A bulk donor with spin–orbit coupling along one axis, in a Zeeman field

In effective atomic units, H = ½p² + 0.2σ_yp_z − σ_z − 1/r, with Pauli matrices σ. Enclose E, the lowest level with L_z = m = 1 and odd parity under z → −z combined with σ_z, in the 3D continuum.

Bounds are rounded outwards (lower ones down, upper ones up). Gaps and percentages come from the printed numbers.

Without the attraction, H₀ has the lowest band ½p² − √((0.2p_z)² + 1²). At its minimum the spin lies along the field, and the energy is E₀ = −1.

Absorbing the coupling into a matrix gauge field costs at most 0.04/2, so the diamagnetic inequality at m = 1 gives E ≥ −0.125 − 0.02 − 1 = −1.145. Giving 0.48p² to the attraction puts its lowest level in this sector, n = 2, at −0.125/0.96. Then the band of H₀ − 0.48p² starts at −1. Together, E ≥ −1.13021. From above, the trial function r e^(−λr) with nℓ, spin = 2p, ↓ has ⟨H⟩ = 0.5λ² − 0.5λ + 1, and λ = 0.5 gives E ≤ 0.875.

To prove E ≥ ε, show that H − ε has no negative eigenvalue. For a share t of the kinetic energy, write H − ε = [t(p² + λ²)/2 − 1/r] + W. The bracket is diagonal in the Sturmians, which are Coulomb functions with the common exponent λ and ⟨1/r⟩ = 1. Its entries are tλn − 1, with n = radial nodes + ℓ + 1, so only the first few are negative. If W ≥ 0, then W ≥ WP(PWP)⁻¹PW for any projector P (Aronszajn), and with P on a few Sturmians that leaves a finite matrix. For one function φ, with w = ⟨s, Wφ⟩ on each Sturmian s, the determinant changes sign, so that one negative eigenvalue is lifted, if ⟨φ, Wφ⟩ + Σw²/(tλn − 1) < 0. Sturmians left out of a table have w = 0.

Take t = 0.9, λ = 0.4 and ε = −1.073. Then the band of H₀ − 0.45p² starts at −1. That is at least ε + tλ²/2 = −1.001, so W ≥ 0. For the single Sturmian φ with nℓ, spin = 2p, ↓,
  Wφ = [0.08/r + 0.993 + 0.2σ_yp_z − σ_z]φ.
The table has each operator's element between s and φ at λ = 1. By scaling, w is their sum with the weights 0.993/0.4 = 2.4825, 0.2 and −1/0.4 = −2.5, plus 0.08 for s = φ.
s (nℓ, spin) | overlap | σ_yp_z | σ_z | w | tλn − 1 | w²/(tλn − 1)
2p, ↓ | 2 | 0 | −2 | 10.05 | −0.28 | −360.7
3p, ↓ | −1 | 0 | 1 | −4.983 | 0.08 | 310.4
3d, ↑ | 0 | 1 | 0 | 0.2000 | 0.08 | 0.5000
The last column and ⟨φ, Wφ⟩ = 10.05 add up to −40 < 0. That lifts the bracket's only negative entry, so E ≥ −1.073.

Now P takes all Sturmians with n ≤ N. The upper bound is Rayleigh–Ritz's in the same shells, with its own λ, and both are checked in interval arithmetic.
N | functions | λ | t | lower | upper | gap/binding | seconds, given λ
2 | 1 | 0.4 | 0.9 | −1.08 | 0.9 | 35 | 0.009
3 | 3 | 0.35 | 0.951 | −1.0584 | −1.05592 | 0.044 | 0.01
4 | 6 | 0.35 | 0.927 | −1.05682 | −1.056482 | 0.0060 | 0.01
6 | 15 | 0.4 | 0.7 | −1.056546 | −1.0565342 | 2.1e-4 | 0.009
8 | 28 | 0.5 | 0.45 | −1.05653533 | −1.056535070 | 4.6e-6 | 0.01
11 | 55 | 0.5 | 0.45 | −1.0565351544 | −1.0565351516 | 5.0e-8 | 0.01
The binding energy obeys 0.0565351516 ≤ E₀ − E ≤ 0.0565351544, and relative gaps use its lower end. The earlier lower bounds fall short of the best upper one by 156% (diamagnetic inequality), 130% (shared kinetic energy) and 29% (one-function projection).

Keeping only the lowest angular momenta, at N = 6 and the same λ, with t searched afresh:
max ℓ | its weight in ψ at N = 11 (uncertified) | lower | upper
1 | 2.5e-4 | −1.07 | 0.9
2 | 0.99937 | −1.0649 | −1.05601
3 | 2.6e-4 | −1.056551 | −1.0565277
4 | 1.2e-4 | −1.056548 | −1.0565341

The best Ritz function's moments (uncertified), with the first trial's in brackets, are ⟨1/r⟩ ≈ 0.113 (0.250), ⟨r⟩ ≈ 10.3 (5.00), ⟨σ_yp_z⟩ ≈ −0.0100 (0) and ⟨σ_z⟩ ≈ 0.999 (−1.00).

Other levels, bounded the same way:
sector | level | lower | upper | level − E ≥ | ≤
m = 0, even parity | 1 | −1.504569 | −1.504568 | −0.448034 | −0.448032
m = 0, odd parity | 1 | −1.128353 | −1.128352 | −0.071818 | −0.071816
m = 1, even parity | 1 | −1.125947 | −1.125945 | −0.069412 | −0.069409

The sector's lowest level of H + gσ_z is concave in g, and its slope is the mean ⟨σ_z⟩. So the chords between lower bounds at ±g and E ≤ −1.0565351516 enclose that mean.
g | lower at g | lower at −g | mean ≥ | ≤
0.3 | −0.7569722705 | −1.3563041635 | 0.99854 | 0.99924
0.03 | −1.0265663428 | −1.0865058330 | 0.998960 | 0.999023
0.003 | −1.0535381864 | −1.0595321411 | 0.9989884 | 0.9989965